The one-dimensional soft-Coulomb model of B⁺

Four electrons on a continuous line repel by w(r) = 1/√(r² + 0.5625), in atomic units. A nucleus of charge 5 attracts each with v(x) = −5/√(x² + 0.5625). E is the lowest singlet, and E′ the lowest triplet.

Bounds, including those on v and orbital energies, are rounded outwards (lower ones down, upper ones up). Gaps come from the printed numbers.

Cutting the line at ±12 with Neumann conditions can only lower E, and v ≥ −0.416 outside. With one, two, three or four electrons out there, their repulsion dropped and the rest bounded as below, the energy is at least −11.284 − 0.416 = −11.700, −9.561 − 2 × 0.416 = −10.393, −5.315 − 3 × 0.416 = −6.563 or −4 × 0.416 = −1.664. So a lower bound for |x| < 12 holds on the whole line, up to −11.700.

At the nucleus, v(0) = −20/3. Inside the cuts, orbitals 1 to 6 have energies of at least −5.315, −3.264, −2.158, −1.510, −1.109, −0.846. Dropping w gives E ≥ −2 × 5.315 − 2 × 3.264 = −17.158.

A preliminary trial state gives E ≤ −12.27. Bazley's inequality w ≥ P[P(w + c)⁻¹P]⁻¹P − c holds for any projection P and shift c > 0. If P keeps the orbital products with energy under the cutoff −12.27 + 6c, all others stay at or above −12.27, and a finite matrix gives the bound. Projected singly, the pairs in the orbitals (1,1,2,2), even or odd under exchange, would trade means for harmonic means:
pair | number | ⟨w⟩ | 1/⟨1/(w + 0.05)⟩ − 0.05
(1,1) even | 1 | 1.081 | 1.023
(1,2) odd | 3 | 0.869 − 0.120 ≈ 0.749 | 0.688
(1,2) even | 1 | 0.869 + 0.120 ≈ 0.989 | 0.900
(2,2) even | 1 | 0.819 | 0.678
First order is about −17.158 + 1.081 + 3 × 0.749 + 0.989 + 0.819 ≈ −12.022. The cutoff −11.97 keeps 66 singlets and gives −12.339. The best trial state's main configurations in the first eight orbitals have these uncertified weights.
orbitals | energy | in that matrix's lowest state | in the best trial state
(1,1,2,2) | −2 × 5.315 − 2 × 3.264 = −17.158 | 0.8330 | 0.8217
(1,1,2,4) | −2 × 5.315 − 3.264 − 1.510 = −15.404 | 0.1363 | 0.1444
(1,1,3,3) | −2 × 5.315 − 2 × 2.158 = −14.946 | 0.0164 | 0.0167
(1,2,2,3) | −5.315 − 2 × 3.264 − 2.158 = −14.001 | 0.0106 | 0.0120
(1,1,4,4) | −2 × 5.315 − 2 × 1.510 = −13.650 | 0.0014 | 0.0019
(1,1,2,6) | −2 × 5.315 − 3.264 − 0.846 = −14.740 | 0.0008 | 0.0009
(1,2,3,4) | −5.315 − 3.264 − 2.158 − 1.510 = −12.247 | 0.0003 | 0.0004
all others | – | 0.0012 | 0.0020

Rayleigh–Ritz with walls at ±12 gives upper bounds, and gaps are relative to w's effect, 4.88.
c | cutoff | Neumann states | lower | upper | gap | time
0.05 | −11.97 | 66 | −12.339 | −12.277 | 1.3% | 70 ms
0.3 | −10.47 | 185 | −12.306 | −12.279 | 0.55% | 0.13 s
0.7 | −8.07 | 664 | −12.2898 | −12.2810 | 0.18% | 0.39 s
So −12.2898 ≤ E ≤ −12.2810. Removing electrons in turn (the least spin is lowest, by Lieb–Mattis) leaves B²⁺ in [−11.2811, −11.2780], costing 0.9999 to 1.0118, then B³⁺ in [−9.56050, −9.56047], costing 1.71750 to 1.72063, then B⁴⁺ in [−5.31427, −5.31426], costing 4.24620 to 4.24624.

The same method encloses the other state.
state | bound without w (inside the cuts) | main orbitals and weight | lower | upper | minus E
lowest triplet | −16.052 | (1,1,2,3), 71% | −11.8760 | −11.8677 | [0.4050, 0.4221]

Heavier nuclei give:
nuclear charge | E | E′ − E
6 | [−16.182, −16.170] | [0.660, 0.683]
7 | [−20.2093, −20.2029] | [0.9089, 0.9273]
9 | [−28.5624, −28.5591] | [1.3786, 1.3896]